Two qubits with XX coupling, and two modes with transverse and longitudinal coupling

With Pauli matrices X, Y, Z and untruncated oscillators a and b, in units of a's quantum,
H = 0.5(Z₁ + Z₂) − 0.25X₁X₂ + a†a + 1.5b†b + 0.4(X₁ + X₂)(a + a†) + 0.4Z₂(b + b†).
Bound the ground energy E from below, by sums of squares and by constraints on the ground state's moments.

Bounds are rounded outwards (lower ones down, upper ones up). Gaps and percentages come from the printed numbers, unless stated otherwise.

H is real and commutes with Z₁Z₂(−1)^(a†a). A Ritz state with up to 10 quanta gives E ≤ −1.39733120, which is S ≈ 0.367 below the uncoupled level at −1.0308. Dropping the squares A†A with A = 0.4(X₁ + X₂) + a and 1.5A†A with A = (4/15)Z₂ + b leaves −32/75 + 0.5(Z₁ + Z₂) − 0.57X₁X₂, so E ≥ −1.5778, a gap of 0.49 S.

Any other squares A†A may be dropped too, if what remains acts on the qubits alone. Letting A combine a, a†, b, b† and qubit operators of the same symmetry gives −1.4305, closing 82% of that gap. Further terms in A, the best pair first, with the runners-up in brackets:
X₁X₂a and X₁X₂a†: −1.4167, 89% closed (in their place, the pair with iY₂b would reach about −1.4186 and that with iY₂a −1.4186).
iY₂b and iY₂b†: −1.4039, 96% closed (in their place, the pair with X₁Z₂b would reach about −1.4039 and that with X₁b −1.4041).
X₂b and X₂b†: −1.3991, 99% closed (in their place, the pair with iZ₁Y₂b would reach about −1.4004 and that with Z₁X₂b −1.4005).
Y₁Y₂a and Y₁Y₂a†: −1.39826, 99% closed (in their place, the pair with Z₁Z₂a would reach about −1.39862 and that with iZ₁Y₂b −1.39879).

Pruned and rounded, such a certificate is H = R + Σ Qᵢⱼvᵢ†vⱼ, with Q positive semidefinite and given by its lower triangle:
v = (X₁, X₂, X₁Z₂, Z₁X₂, a, a†, iY₂b, X₁X₂a, X₁X₂a†),
Q = [0.25; 0.096, 0.357; 0.152, 0.056, 0.123; 0.056, 0.152, 0.062, 0.123; 0.17, 0.17, 0.063, 0.063, 0.396; −0.08, −0.08, −0.063, −0.063, −0.074, 0.046; 0, −0.4, 0, 0, 0, 0, 1.499; 0.208, 0.208, 0.098, 0.098, 0.067, −0.067, 0, 0.45; 0.102, 0.102, 0.098, 0.098, 0.067, −0.067, 0, 0.074, 0.108].
v = (b),
Q = [0.001].
Expanding reproduces H's terms with oscillators, for example:
X₁a: 0.17 − 0.08 + 0.208 + 0.102 = 0.4
X₂a: 0.208 + 0.102 + 0.17 − 0.08 = 0.4
Z₂b: 0.4
a†a: 0.396 + 0.046 + 0.45 + 0.108 = 1
b†b: 1.499 + 0.001 = 1.5
iY₁a: 0.098 − 0.098 = 0
iY₂a: 0.098 − 0.098 = 0
X₁Z₂a: 0.063 − 0.063 = 0
Z₁X₂a: 0.063 − 0.063 = 0
a²: −0.074 + 0.074 = 0
What remains is R = −1.007 + 0.196(Z₁ + Z₂) − 0.308X₁X₂ − 0.124Y₁Y₂, whose lowest eigenvalue gives E ≥ −1.441. This short version closes 76% of the first gap.

Allowing every A that is linear in the oscillators is the same as minimizing ⟨H⟩ over moments of degree 2 with all ⟨A†A⟩ ≥ 0, and gives −1.39754. An eigenstate also has ⟨[H, O]⟩ = 0, which that optimum violates. Of the most violated cases, these four gain most, with shares from unrounded bounds:
[H, Z₂b] = −0.4 − 1.5Z₂b + 0.5iX₁Y₂b − 0.8i(Y₂ab + Y₂a†b) has the mean 0.0014. Imposed alone, it closes under 1% of what is left.
[H, X₁a] = −0.4 − 0.4X₁X₂ − X₁a + iY₁a has the mean 0.0010. Imposed alone, it closes under 1% of what is left.
[H, X₁ab] = −0.4b − 0.4(X₁Z₂a + X₁X₂b) − 2.5X₁ab + iY₁ab has the mean −0.0014. Imposed alone, it closes under 1% of what is left.
[H, Z₁Z₂b] = −0.4Z₁ − 1.5Z₁Z₂b − 0.8i(Y₁Z₂ab + Y₁Z₂a†b + Z₁Y₂ab + Z₁Y₂a†b) has the mean −8.5e-4. Imposed alone, it closes under 1% of what is left.
A ground state has ⟨O†[H, O]⟩ ≥ 0 as well, since O cannot lower its energy. The cases that limit the fourth moments are
O = a²: ⟨0.8(X₁a†²a + X₂a†²a) + 2a†²a²⟩ ≤ 0.
O = ab: ⟨0.4(Z₂a†b†a + X₁a†b†b + X₂a†b†b) + 2.5a†b†ab⟩ ≤ 0.
O = b²: ⟨0.8Z₂b†²b + 3b†²b²⟩ ≤ 0.

In the table O runs over the products whose commutator fits the degree, and ⟨Oᵢ†[H, Oⱼ]⟩ is a positive matrix.
constraints | moments | lower bound | gap/S | time
degree 2: squares | 65 | −1.39754 | 5.7e-4 | 20 ms
and [H, O] | 65 | −1.39745 | 3.2e-4 | 20 ms
and O†[H, O] | 65 | −1.39745 | 3.2e-4 | 40 ms
degree 4: squares alone | 291 | −1.39754 | 5.7e-4 | 0.2 s
and O†[H, O] for O = a², ab, b² | 291 | −1.3973357 | 1.2e-5 | 0.2 s
and [H, O] | 291 | −1.3973330 | 4.9e-6 | 0.3 s
and O†[H, O] | 291 | −1.39733122* | 5.4e-8 | 0.8 s
*Proved, but the solver was too inaccurate to tell whether these constraints give more.
Squares of degree 4 alone gain nothing, as their quartic terms cannot cancel. The solver's residuals are bounded with the ground state's ‖aᵏψ‖ ≤ 0.8ᵏ and ‖bᵏψ‖ ≤ (4/15)ᵏ, which follow from taking those powers for O. Maximizing ⟨H⟩ under the last row's constraints gives E ≤ −1.3973312 with no trial state.

With ⟨H⟩ held below the Ritz bound, the sixth row encloses these moments of the equal mixture of ground states:
moment | first row's optimum (uncertified) | proved
⟨Z₁⟩ | −0.758 | [−0.7577, −0.7576]
⟨Z₂⟩ | −0.772 | [−0.7730, −0.7729]
⟨X₁X₂⟩ | 0.489 | [0.4887, 0.4888]
⟨X₁a⟩ | −0.425 | [−0.4242, −0.4241]
⟨X₂a⟩ | −0.405 | [−0.4041, −0.4039]
⟨Z₂b⟩ | −0.206 | [−0.2055, −0.2054]
⟨a²⟩ | 0.332 | [0.3312, 0.3313]
⟨a†a⟩ | 0.246 | [0.2448, 0.2449]
⟨b†b⟩ | 0.048 | [0.0481, 0.0482]